Ground state of a quantum graph with two independent loops and seven Dirichlet ends

The wires are AB, AC, AD, BI, CH, DE, EF, FG, FH, GI, BO, CO, DO, EO, GO, HO, IO of length 1. On each, the Hamiltonian is −d²/dx². At an end marked O, ψ = 0. At the vertices A to I, ψ is continuous and its outgoing slopes add up to zero. Bound the lowest level λ₁.

Bounds are rounded outwards (lower ones down, upper ones up), and the tabulated energies are rounded up. Gaps come from the printed bounds.

The total length is 17, and every point has two routes to O that share no wire, so rearrangement onto an interval gives λ₁ ≥ π²/289 ≥ 0.0341.

The torsion function w solves −w″ = 1. Its vertex values, named after the vertices, obey Σ(own − neighbour's)/ℓ = Σℓ/2, summed over a vertex's wires, of lengths ℓ:

6A − 2B − 2C − 2D = 3
−2A + 6B − 2I = 3
−2A + 6C − 2H = 3
−2A + 6D − 2E = 3
−2D + 6E − 2F = 3
−2E + 6F − 2G − 2H = 3
−2F + 6G − 2I = 3
−2C − 2F + 6H = 3
−2B − 2G + 6I = 3

So (A, B, C, D, E, F, G, H, I) = (108, 84, 87, 87, 87, 108, 84, 87, 78)/44.

wire | ℓ | w, with x from the first end | maximum | ∫w | ∫w²
AB | 1 | 27/11 − x/22 − x²/2 | 27/11 at A | 2.265 | 5.157
AC | 1 | 27/11 + x/44 − x²/2 | 2.455 at x = 1/44 | 2.299 | 5.307
AD | 1 | 27/11 + x/44 − x²/2 | 2.455 at x = 1/44 | 2.299 | 5.307
BI | 1 | 21/11 + 4x/11 − x²/2 | 1.975 at x = 4/11 | 1.924 | 3.706
CH | 1 | 87/44 + x/2 − x²/2 | 2.102 at x = 1/2 | 68/33 | 4.247
DE | 1 | 87/44 + x/2 − x²/2 | 2.102 at x = 1/2 | 68/33 | 4.247
EF | 1 | 87/44 + 43x/44 − x²/2 | 2.455 at x = 43/44 | 2.299 | 5.307
FG | 1 | 27/11 − x/22 − x²/2 | 27/11 at F | 2.265 | 5.157
FH | 1 | 27/11 + x/44 − x²/2 | 2.455 at x = 1/44 | 2.299 | 5.307
GI | 1 | 21/11 + 4x/11 − x²/2 | 1.975 at x = 4/11 | 1.924 | 3.706
BO | 1 | 21/11 − 31x/22 − x²/2 | 21/11 at B | 1.038 | 1.382
CO | 1 | 87/44 − 65x/44 − x²/2 | 87/44 at C | 1.072 | 1.476
DO | 1 | 87/44 − 65x/44 − x²/2 | 87/44 at D | 1.072 | 1.476
EO | 1 | 87/44 − 65x/44 − x²/2 | 87/44 at E | 1.072 | 1.476
GO | 1 | 21/11 − 31x/22 − x²/2 | 21/11 at G | 1.038 | 1.382
HO | 1 | 87/44 − 65x/44 − x²/2 | 87/44 at H | 1.072 | 1.476
IO | 1 | 39/22 − 14x/11 − x²/2 | 39/22 at I | 32/33 | 1.204

For a positive function, the least value of −w″/w is a lower bound (Barta), so λ₁ ≥ 1/max w ≥ 0.4073. As a trial state, w gives λ₁ ≤ ∫w/∫w² ≈ 29.03/57.32, at most 0.5065.

Grounding one more vertex (ψ = 0 there) gives a lowest level of at most λ₂. The new torsion function peaks at 2.067 for A, 2.213 for B, 2.042 for C, 2.042 for D, 2.042 for E, 2.067 for F, 2.213 for G, 2.042 for H and 53/25 for I. With C grounded it has A = 57/37, B = 57/37, D = 117/74, E = 63/37, F = 75/37, G = 63/37, H = 87/74, I = 117/74 and peaks on EF and on FG, so Barta gives λ₂ ≥ 0.489.

The energy of w is 29.03/57.32 ≈ 0.50645, and its variance is 17/57.32 − 0.50645² ≈ 0.0401. Temple's inequality needs λ₂ above that energy, so 0.489 is of no use with w. Each further step solves −v″ = w and replaces w by v. The table gives its energy and variance, and Temple's bound both with λ₂ ≥ 0.489 and with λ₂ ≥ 1.11, which an exact count of levels proves.

step | upper | variance | lower, with 0.489 | with 1.11 | smaller gap/upper | time so far
1 | 0.5065 | 0.0401 | no bound | 0.4400 | 13% | <1 ms
2 | 0.501873 | 0.000264 | no bound | 0.50143 | 0.088% | 2 ms
3 | 0.501709 | 2.02×10⁻⁵ | no bound | 0.501675 | 0.0068% | 4 ms
4 | 0.5016878 | 2.93×10⁻⁶ | no bound | 0.5016829 | 0.00098% | 6 ms